Consistent marginals for the spin-½ XXZ AB₂ chain

Each cell n ∈ ℤ has spins aₙ, bₙ and cₙ of length ½ (ħ = 1), and

H = Σₙ [aˣₙbˣₙ + aʸₙbʸₙ + aˣₙcˣₙ + aʸₙcʸₙ + bˣₙaˣₙ₊₁ + bʸₙaʸₙ₊₁ + cˣₙaˣₙ₊₁ + cʸₙaʸₙ₊₁ − 0.5 (aᶻₙbᶻₙ + aᶻₙcᶻₙ + bᶻₙaᶻₙ₊₁ + cᶻₙaᶻₙ₊₁)].

Bound the ground-state energy per cell, e, by requiring a cluster's density matrix to look translation invariant.

Gaps and percentages come from the printed, rounded numbers, unless stated otherwise.

On the consecutive sites b₁, c₁, a₂, b₂, c₂, a₃, b₃ (written b₁…b₃), sharing each term equally among its copies gives

K = (1/2) (aˣ₂bˣ₂ + aʸ₂bʸ₂ + aˣ₃bˣ₃ + aʸ₃bʸ₃ + bˣ₁aˣ₂ + bʸ₁aʸ₂ + bˣ₂aˣ₃ + bʸ₂aʸ₃ + cˣ₁aˣ₂ + cʸ₁aʸ₂ + cˣ₂aˣ₃ + cʸ₂aʸ₃) + aˣ₂cˣ₂ + aʸ₂cʸ₂ − (1/4) (aᶻ₂bᶻ₂ + aᶻ₃bᶻ₃ + bᶻ₁aᶻ₂ + bᶻ₂aᶻ₃ + cᶻ₁aᶻ₂ + cᶻ₂aᶻ₃) − (1/2) aᶻ₂cᶻ₂,

whose translates add up to H. The sectors of K begin at −1.0932501 for total Sᶻ = ±½ (35 states), −1.016 for ±3/2 (21), −0.830 for ±5/2 (7) and −0.5 for ±7/2 (1). So e ≥ −1.09326 (bounds are verified and rounded outwards). Averaged over translations, the true state has the same reduced density matrix (marginal) on b₁…b₂ and b₂…b₃, and minimizing ⟨K⟩ under that condition raises the bound to −1.08551. To see what matters, each row below requires one more operator to have the same mean on all its copies in the cluster. Each was picked for its gain and simplicity, from up to 13 tried at that step.

operator | copies' means in the previous optimal density matrix | e ≥ | part of the full gain so far | lost if only this row is dropped (from unrounded values)
aˣₙbˣₙ + aʸₙbʸₙ | −0.280, −0.328 | −1.09001 | 42% | 68%
bˣₙaˣₙ₊₁ + bʸₙaʸₙ₊₁ | −0.290, −0.309 | −1.08937 | 50% | 27%
cˣₙbˣₙ₊₁ + cʸₙbʸₙ₊₁ | 0.280, 0.261 | −1.08888 | 57% | 20%
bᶻₙcᶻₙ | −0.049, −0.031 | −1.08844 | 62% | 7%
cˣₙaˣₙ₊₁ + cʸₙaʸₙ₊₁ | −0.284, −0.297 | −1.08809 | 67% | 10%
cᶻₙbᶻₙ₊₁ | −0.024, −0.030 | −1.08737 | 76% | 13%
cᶻₙaᶻₙ₊₁ | −0.047, −0.044 | −1.08688 | 82% | 6%

The multipliers of these conditions add terms that cancel between translates. Rounded, they give the certificate

K′ = 0.72 (aˣ₂bˣ₂ + aʸ₂bʸ₂) + 0.28 (aˣ₃bˣ₃ + aʸ₃bʸ₃) + aˣ₂cˣ₂ + aʸ₂cʸ₂ + 0.64 (bˣ₁aˣ₂ + bʸ₁aʸ₂) + 0.36 (bˣ₂aˣ₃ + bʸ₂aʸ₃) + 0.92 (cˣ₁aˣ₂ + cʸ₁aʸ₂) + 0.08 (cˣ₂aˣ₃ + cʸ₂aʸ₃) − 0.25 aᶻ₂bᶻ₂ − 0.25 aᶻ₃bᶻ₃ − 0.5 aᶻ₂cᶻ₂ − 0.25 bᶻ₁aᶻ₂ − 0.25 bᶻ₂aᶻ₃ − 0.62 cᶻ₁aᶻ₂ + 0.12 cᶻ₂aᶻ₃ + 0.36 (cˣ₁bˣ₂ + cʸ₁bʸ₂) − 0.36 (cˣ₂bˣ₃ + cʸ₂bʸ₃) − 0.08 bᶻ₁cᶻ₁ + 0.08 bᶻ₂cᶻ₂ + 0.3 cᶻ₁bᶻ₂ − 0.3 cᶻ₂bᶻ₃.

The sectors of K′ begin at −1.086941 for total Sᶻ = ±½, −1.022 for ±3/2, −0.862 for ±5/2 and −0.5 for ±7/2. So e ≥ −1.08695. The last row's −1.08688 uses the multipliers before rounding, and the full −1.08551 uses all the conditions, in separate certificates.

Matrix-product states of bond dimension χ give e ≤ −1.045 (χ = 2), −1.056 (χ = 4) and −1.057 (χ = 8 to 32). The best product state found has −1.0000, so the correlation energy is about 0.0570. The table's three lower bounds impose no condition, equal means for the terms of H, and equal marginals. The gap from the third to −1.057 is given relative to the correlation energy.

best cluster tried of each length | states | no condition | terms of H | marginals | gap | time
a₁…a₂ | 16 | −1.187 | −1.187 | −1.187 | 228% | 0.04 s
b₁…c₂ | 32 | −1.107 | −1.107 | −1.107 | 88% | 0.04 s
a₁…c₂ | 64 | −1.112 | −1.107 | −1.107 | 88% | 0.04 s
b₁…b₃ | 128 | −1.09326 | −1.089 | −1.08551 | 50% | 0.1 s
b₁…c₃ | 256 | −1.090 | −1.0854 | −1.085 | 49% | 0.1 s
a₁…c₃ | 512 | −1.085 | −1.076 | −1.076 | 33% | 0.7 s
b₁…b₄ | 1024 | −1.085 | −1.076 | −1.075 | 32% | 6 s

Hence −1.075 ≤ e ≤ −1.057. The lower bound comes from the marginals on b₁…b₄, by a separate certificate that is not printed. On b₁…b₄, operators outside H close 5% of the gap left at −1.076.

uncertified mean (a selection) | optimum on 7 spins | on 10 | trial state
aˣₙbˣₙ + aʸₙbʸₙ | −0.298 | −0.295 | −0.285
aˣₙcˣₙ + aʸₙcʸₙ | −0.296 | −0.290 | −0.285
bˣₙaˣₙ₊₁ + bʸₙaʸₙ₊₁ | −0.297 | −0.289 | −0.285
cˣₙaˣₙ₊₁ + cʸₙaʸₙ₊₁ | −0.293 | −0.292 | −0.285
aᶻₙbᶻₙ | −0.051 | −0.048 | −0.042
aᶻₙcᶻₙ | −0.049 | −0.044 | −0.042
bᶻₙaᶻₙ₊₁ | −0.051 | −0.044 | −0.042
cᶻₙaᶻₙ₊₁ | −0.047 | −0.045 | −0.042

The optimum has entropy 1.01 bits on b₁…b₃ but 1.62 on b₁…b₂, a drop that no translation-invariant state can have. On b₁…b₄ the drop is 1.5 bits.

With coefficient g on O = aᶻₙbᶻₙ + aᶻₙcᶻₙ + bᶻₙaᶻₙ₊₁ + cᶻₙaᶻₙ₊₁, equal marginals within a₁…c₃ and freshly optimized trial states with χ ≤ 16 give:

g | e ≥ | e ≤ | product state | gap | ⟨O⟩ at the optimum | in the trial state
−0.25 | −1.126 | −1.103 | −1.000 | 22% | −0.212 | −0.200
−0.5 | −1.076 | −1.057 | −1.0000 | 33% | −0.185 | −0.166
−0.75 | −1.034 | −1.021 | −1.000 | 62% | −0.153 | −0.123
−1 | −1.000001 | −0.999999 | −1.000000 | too little correlation energy | 0.333 | 0.989
−1.5 | −1.500001 | −1.499999 | −1.500000 | too little correlation energy | 1.000 | 1.000